The form factor and kinetic energy of an electron screened by a frozen 1s cloud, for l = 0

One particle moves in the 3D continuum with H = −½∇² + V, where V = −7/r + (−1/r − 15/2) exp(−15r). Its lowest state with angular momentum l = 0 is ψ, with energy E₀. Enclose the form factor F = ⟨sin(qr)/(qr)⟩ at q = 15/2 and the kinetic energy ⟨T⟩, using trial functions that are exp(−κr) times a polynomial of n terms. Bounds are rounded outwards. Widths are taken from the printed bounds; other table entries, intermediate steps and diagnostics use unrounded values.

The bound τ is rounded up, except where it multiplies another number. The table's energies E and the margin after “within” are rounded up too.

The cloud's potential is positive, so V ≥ −8/r, and the second l = 0 level is at least that Coulomb problem's, β = −8.

Take the radial trial function φ = (1 + r/8)g, with g = exp(−8r). Averages over the density g²r² are [rᵏ exp(−μr)] = 2048(k + 2)!/(16 + μ)^(k + 3). Hφ = hg, with h = 7/(8r) − 247/8 − 4r + (−1/r − 61/8 − 15r/16) exp(−15r). The squared norm is 1 + 3/64 + 3/4096 = 4291/4096, while [(1 + r/8)h] ≈ 7 − 1969/64 − 1509/1024 − 3/128 − 2048/961 − 1024/961 − 0.02515590 − 0.0002011935 ≈ −28.4847 and [h²] ≈ 775.677. So E ≈ −27.190, which before rounding leaves the variance σ² ≈ 1.1168. By Temple and Eckart, φ's angle to ψ has tan θ ≤ τ = σ/(β − E) = 1.0568/19.190 ≈ 0.05507.

Expanding ⟨ψ|A|φ⟩ about either state shows that their means differ by at most τ(Δ + Δ_ψ), where Δ and Δ_ψ are the standard deviations of A in φ and ψ. For A = sin(15r/2)/(15r/2), φ has ⟨A⟩ ≈ 0.6647 and ⟨A²⟩ ≈ 0.52459, so Δ = 0.2877. The gap limits ψ's spread: Aψ's excited part has the energy ½⟨A′²⟩, so Δ_ψ² ≤ ⟨A′²⟩/(2(β − E)) ≤ 0.6054², as |A′| ≤ 15/4. So ⟨A⟩ ≤ 0.6647 + 0.05507×(0.2877 + 0.6054) ≈ 0.7139, and likewise ⟨A⟩ ≥ 0.615.

Take A = T. For l = 0, the kinetic energy T obeys T/2 − 8/r ≥ −64, so T ≤ 2(H + 64). The error δ = φ − ψ cos θ has ‖δ‖² ≤ τ²/(1 + τ²) = 0.003024 and, by Temple, ⟨δ|H − E₀|δ⟩ = E − E₀ ≤ σ²/(β − E) = 0.0582. So ⟨δ|T|δ⟩ ≤ 2(0.0582 + 0.00302×36.81) ≈ 0.339. In φ, ⟨A⟩ = 133152/4291 ≈ 31.03, and since √⟨A⟩ is a norm, cos θ √⟨A⟩ in ψ is within 0.583 of 5.571. That gives [24.8, 38.0].

Each row takes the round κ with the least τ, in a range set by a numerical estimate of ⟨r⟩, with round coefficients up to n = 2 and Ritz vectors beyond, all evaluated in exact rationals. The times leave out the search:
n | κ | ms | E | σ | τ | F in φ | in ψ | ⟨T⟩ in φ | in ψ
1 | 8 | 0.7 | −27.1622 | 1.38 | 0.0721 | 0.6722 | [0.608, 0.737] | 32.00 | [23.9, 41.5]
2 | 8 | 1 | −27.1902 | 1.06 | 0.0551 | 0.6647 | [0.615, 0.714] | 31.03 | [24.8, 38.0]
3 | 17/2 | 2 | −27.2124 | 0.202 | 0.0106 | 0.6489 | [0.639, 0.659] | 29.62 | [28.4, 30.9]
4 | 9 | 3 | −27.2125 | 0.0628 | 0.00328 | 0.6489 | [0.6459, 0.6519] | 29.62 | [29.24, 30.00]
6 | 7 | 5 | −27.2125 | 0.0314 | 0.00164 | 0.6489 | [0.6474, 0.6505] | 29.62 | [29.43, 29.81]
8 | 11 | 8 | −27.2125 | 0.00336 | 0.000175 | 0.64893 | [0.64877, 0.64909] | 29.621 | [29.600, 29.641]
12 | 12 | 13 | −27.2125 | 1.97×10⁻⁵ | 1.03×10⁻⁶ | 0.6489309 | [0.6489299, 0.6489319] | 29.62085 | [29.62072, 29.62097]

The last intervals are 0.00031% and 0.00084% of their middles wide. Finite differences (uncertified) give F = 0.6489 and ⟨T⟩ = 29.62, and the rest of the spectrum from −6.39, so β keeps 92% of the gap. The worked φ's true tan θ is 0.029, against 0.056. For F, the true Δ_ψ is 0.298, against the last row's bound of 0.605.